Moment hierarchy for a Kitaev-type model in a field on the hyperhoneycomb lattice, K = (−1, −1, −1, −1), h = 0.6

Spins 1/2 with Pauli matrices σ = (X, Y, Z) sit on the infinite hyperhoneycomb lattice (the three-coordinated net (10,3)-b). Its 3D cell has twelve sites (A1 to A4, B1 to B4, C1 to C4), and C4(0,0,1) is C4 shifted by (0,0,1) cells. Each cell's 18 bonds form four symmetry classes:
class 1, K₁ = −1: x-bonds A1–B1, A2–B2, A3–B3, A4–B4 (making dimers)
class 2, K₂ = −1: x-bonds C1–C4(0,0,1), C2–C3 (making dimers)
class 3, K₃ = −1: y-bonds A1–A2, A3–A4; z-bonds A1–A2(0,1,0), A3–A4(1,0,0) (making chains)
class 4, K₄ = −1: y-bonds B1–C1, B2–C2(1,0,0), B3–C3, B4–C4(0,1,0); z-bonds B1–C1(1,0,0), B2–C2, B3–C3(0,1,0), B4–C4 (making chains)
H = Σ K σᵞᵢσᵞⱼ − h Σ (Xᵢ + Yᵢ + Zᵢ) counts each bond once, with h = 0.6. Here γ is the bond's own axis. Bound the ground-state energy per site, e.

Bounds and proved ranges are rounded outwards (lower ends down, upper ends up), and the levels in the term-by-term sum down. Gaps and percentages come from the printed numbers.

Let k₁, k₂, k₃, k₄ be the means of ⟨σᵞσᵞ⟩ over each class and m(A), m(B), m(C) those of ⟨X + Y + Z⟩ over each letter's sites. Then e = −(1/3)k₁ − (1/6)k₂ − (1/3)k₃ − (2/3)k₄ − 0.2 m(A) − 0.2 m(B) − 0.2 m(C). A symmetry that permutes the bonds' axes permutes X, Y and Z with them, by a rotation that includes time reversal if the permutation is odd. One bond is diagonal in Bell states, with levels 1, 1, −1, −1. X + Y + Z is ±√3. Term by term, e ≥ −(3/2) × 1 − 1.0393 = −2.5393.

Any state bounds e from above. These repeat a unit along the given cell vectors, perhaps with commuting or disjoint gates on top, so that interval arithmetic can evaluate them on the infinite lattice.
optimized unit | repeated by | e ≤
twelve unentangled spins | (1,0,0) (0,1,0) (0,0,1) | −1.5392
twelve spins with 18 commuting gates exp(−iθSᶻSᶻ), one a bond, in local axes | (1,0,0) (0,1,0) (0,0,1) | −1.6178
two 12-site clusters | (1,1,0) (1,−1,0) (0,0,1) | −1.6064
two 12-site clusters joined by five 4-site and one 3-site gate | (1,1,0) (1,0,−1) (1,−1,0) | −1.6354

The matrix ⟨P†Q⟩ over any list of operators is positive semidefinite in every state. A ground state averaged over symmetries keeps its energy, so entries can be equated under translations and 8 point operations. Optimizing over the remaining entries, or moments, is a semidefinite program, whose dual certificate is verified in interval arithmetic. Lists are centred on A1, B1 and C1, with 1 included, and reach is the sum of an operator's sites' distances from the centre, in bonds. For example, with A1, B1, A2, A2(0,1,0) as sites 0 to 3, the matrix's real part includes
P \ Q | X₀ | X₁ | iY₀ | iY₀Z₃ | iZ₀Y₂
X₀ | 1 | k₁ | −⟨Z₀⟩ | −k₃ | k₃
X₁ | k₁ | 1 | 0 | 0 | 0
iY₀ | −⟨Z₀⟩ | 0 | 1 | ⟨Z₀⟩ | 0
iY₀Z₃ | −k₃ | 0 | ⟨Z₀⟩ | 1 | 0
iZ₀Y₂ | k₃ | 0 | 0 | 0 | 1

rung | operators added (how many at each centre) | moments | e ≥ | relative gap to −1.6354 | seconds
1 | X, Y, Z to reach 1 (12+12+12); H's own bond strings to reach 1 (3+3+3) | 108 | −1.6551 | 1.2% | <0.1
2 | X, Y, Z to reach 2 (30+30+30); H's own bond strings to reach 3 (9+9+9) | 560 | −1.6466 | 0.68% | 0.2
3 | other Pauli strings on bonds to reach 1 (24+24+24) | 1229 | −1.6412 | 0.35% | 1
4 | H's own bond strings to reach 5 (21+21+21); three-spin products to reach 2 (81+81+81) | 4988 | −1.6384 | 0.18% | 27
Three-spin products live on connected triples.

Starting from rung 3's −1.6412, each group of operators is either dropped or extended by one shell, and the extensions' gains were used to choose rung 4:
operators | e ≥ if dropped | next reach (how many) | moments | e ≥ if extended
X, Y, Z | −1.6574 | 3 (66+66+66) | 2981 | −1.6404
H's own bond strings | −1.6428 | 5 (21+21+21) | 1846 | −1.6408
other Pauli strings on bonds | −1.6466 | not run | – | –
three-spin products | absent | 2 (81+81+81) | 2964 | −1.6386
Dropping X, Y, Z costs most, 0.0162 or 279% of that rung's gap. Of the extensions that were run, that of three-spin products gains most, 0.0026 or 45% of that rung's gap.

Rung 4 raises the −2.5393 found by hand to −1.6384, with a separate certificate that isn't printed. So −1.6384 ≤ e ≤ −1.6354, which is 0.0962 to 0.0992 below the unentangled state's −1.5392. Minimizing and maximizing a mean under rung 3 and e ≤ −1.6354 bounds it too.
symmetry-averaged mean | rung 4, uncertified | best trial state | proved range
k₁ | 0.442 | 0.436 | 0.346 to 0.544
k₂ | 0.442 | 0.435 | 0.310 to 0.574
k₃ | 0.442 | 0.436 | not run
k₄ | 0.442 | 0.435 | not run
m(A) | 1.626 | 1.637 | not run
m(B) | 1.626 | 1.638 | not run
m(C) | 1.626 | 1.637 | 1.524 to 1.681

At other values of h, rung 3 and a state with commuting gates, its repeating unit and angles chosen afresh for each row, give these bounds, beside some of the rung's uncertified means:
h | e ≥ | e ≤ | relative gap | m(A) | m(B) | m(C)
0 | −0.8661 | −0.7204 | 20% | 0.00 | 0.00 | 0.00
0.2 | −1.0363 | −0.9751 | 6.3% | 1.31 | 1.31 | 1.31
0.4 | −1.3249 | −1.2902 | 2.7% | 1.53 | 1.53 | 1.53
0.8 | −1.9691 | −1.9515 | 0.90% | 1.66 | 1.66 | 1.66
1 | −2.3029 | −2.2888 | 0.62% | 1.68 | 1.68 | 1.68
1.4 | −2.9794 | −2.9692 | 0.34% | 1.70 | 1.70 | 1.70